Exactly solvable pieces for the spin-1 Heisenberg model on a 1/3-depleted square lattice, J = (1, 1, 1)

Spins 1 sit on an infinite square lattice with 1/3 of its sites removed. Its 2D cell has four sites (A, B, C1, C2), and B(−1,0) is B shifted by (−1,0) cells. Each cell's five bonds form three symmetry classes:
class 1, J₁ = 1: A–B, A–B(−1,0) (making chains)
class 2, J₂ = 1: A–C1, A–C2 (making three-site paths)
class 3, J₃ = 1: C1–C2(0,1) (making dimers)
H = Σ J Sᵢ·Sⱼ counts each bond once, with ħ = 1. Bound the ground-state energy per site, e.

Decimal bounds are rounded outwards (lower ones down, upper ones up). Gaps and percentages come from the printed numbers.

Let cₖ be the mean of ⟨S·S⟩ over class k. The classes have 1/2, 1/2 and 1/4 bonds per site, so e = (1/2)c₁ + (1/2)c₂ + (1/4)c₃. An operator inequality on a small piece, averaged over its symmetry copies, constrains c₁, c₂ and c₃ in any state. Minimizing e under such constraints gives a lower bound. A piece's sites are numbered as listed, and a sum of spins shares its letter with its quantum number.

Single bonds allow −2 ≤ c₁, c₂, c₃ ≤ 1, so e ≥ −5/2, with the optimum c = (−2, −2, −2).

Stars.
(a) On the two-arm star {C1, A, C2(0,1)}, K = S₂+S₃ and T = S₁+K give S₁·K = (1/2)T(T+1) − (1/2)K(K+1) − 1, with minimum −3 at (K, T) = (2, 1) (next −2 at (1, 0), then −1 at (1, 1) and (2, 2)). Its bonds 1–2 (class 2) and 1–3 (class 3) give c₂ + c₃ ≥ −3, which the last optimum's −4 violates.
(b) On the three-arm star {A, B, C1, B(−1,0)}, K = S₂+S₃+S₄ and T = S₁+K give S₁·K = (1/2)T(T+1) − (1/2)K(K+1) − 1, with minimum −4 at (K, T) = (3, 2) (next −3 at (2, 1), then −2 at (1, 0)). Its bonds 1–2, 1–4 (class 1) and 1–3 (class 2) give 2c₁ + c₂ ≥ −4, which the last optimum's −6 violates.
By (a) and (b), e = (1/4)(c₂ + c₃) + (1/4)(2c₁ + c₂) ≥ −3/4 − 1 = −7/4, now at c = (−3/2, −1, −2).

Trial states give upper bounds.
Put B, C1 and C2 down and A up, reversing with each step along the second axis. Then 2 of 2, 2 of 2 and 1 of 1 bonds are antiparallel, so c = (−1, −1, −1) and e ≤ −5/4 = −1.25.
On each antiparallel bond, with i up and j down, now apply exp(−2iθ SˣᵢSʸⱼ), and write s = sin θ, u = cos θ. These gates commute, and a partner of spin S shortens a site's mean spin by u^(2S). Summing 2S over a site's partners gives m = 8 (A) and 4 (B, C1, C2). With g = uᵐ⁻¹, a gated bond's ⟨S·S⟩ is multiplied by gᵢgⱼ + s(gᵢ + gⱼ):
  c₁ = −u¹⁰ − su³ − su⁷
  c₂ = −u¹⁰ − su³ − su⁷
  c₃ = −u⁶ − 2su³
At s = 0.19, c ≈ (−1.1789, −1.1789, −1.2552) and e ≤ −1.4927.

Each row keeps the pieces above it, except in the last column. Gaps run from the exact fractions above to the −1.4927 of the gated state, relative to its magnitude.
pieces added | inequalities kept for these pieces (the strongest for each left side) | e ≥ | gap | e ≥ from these and single bonds
single bonds | 6 | −2.5000 | 67% | −2.5000
stars | 6 | −1.7500 | 17% | −1.7500
Of the inequalities kept in all rows together, four aren't printed above, as no bound in the table needs them.

So −1.7500 ≤ e ≤ −1.4927. The gated state leaves slack 0.5659 in (a) and 0.4633 in (b). Multiplied by 1/4 and 1/4, that is 55% and 45% of the gap of 0.2573. With e ≤ −1.4927, the inequalities above force c₁ ≤ −0.485; c₂ ≤ 0.015; c₃ ≤ 0.030.

Varying J₂ alone also uses:
  2c₁ ≥ −3, from equal weights on the two-arm star {A, B, B(−1,0)}
  c₁ + 2c₂ ≥ −4, from equal weights on the three-arm star {A, B, C1, C2}
  2c₁ + 2c₂ ≥ −5, from equal weights on the four-arm star {A, B, C1, C2, B(−1,0)}
The bound is then a broken line:
J₂ | optimal c | e ≥
0 to 3/2 | (−3/2, −1, −2) | −5/4 − (1/2)J₂
3/2 to 2 | (−1, −3/2, −3/2) | −7/8 − (3/4)J₂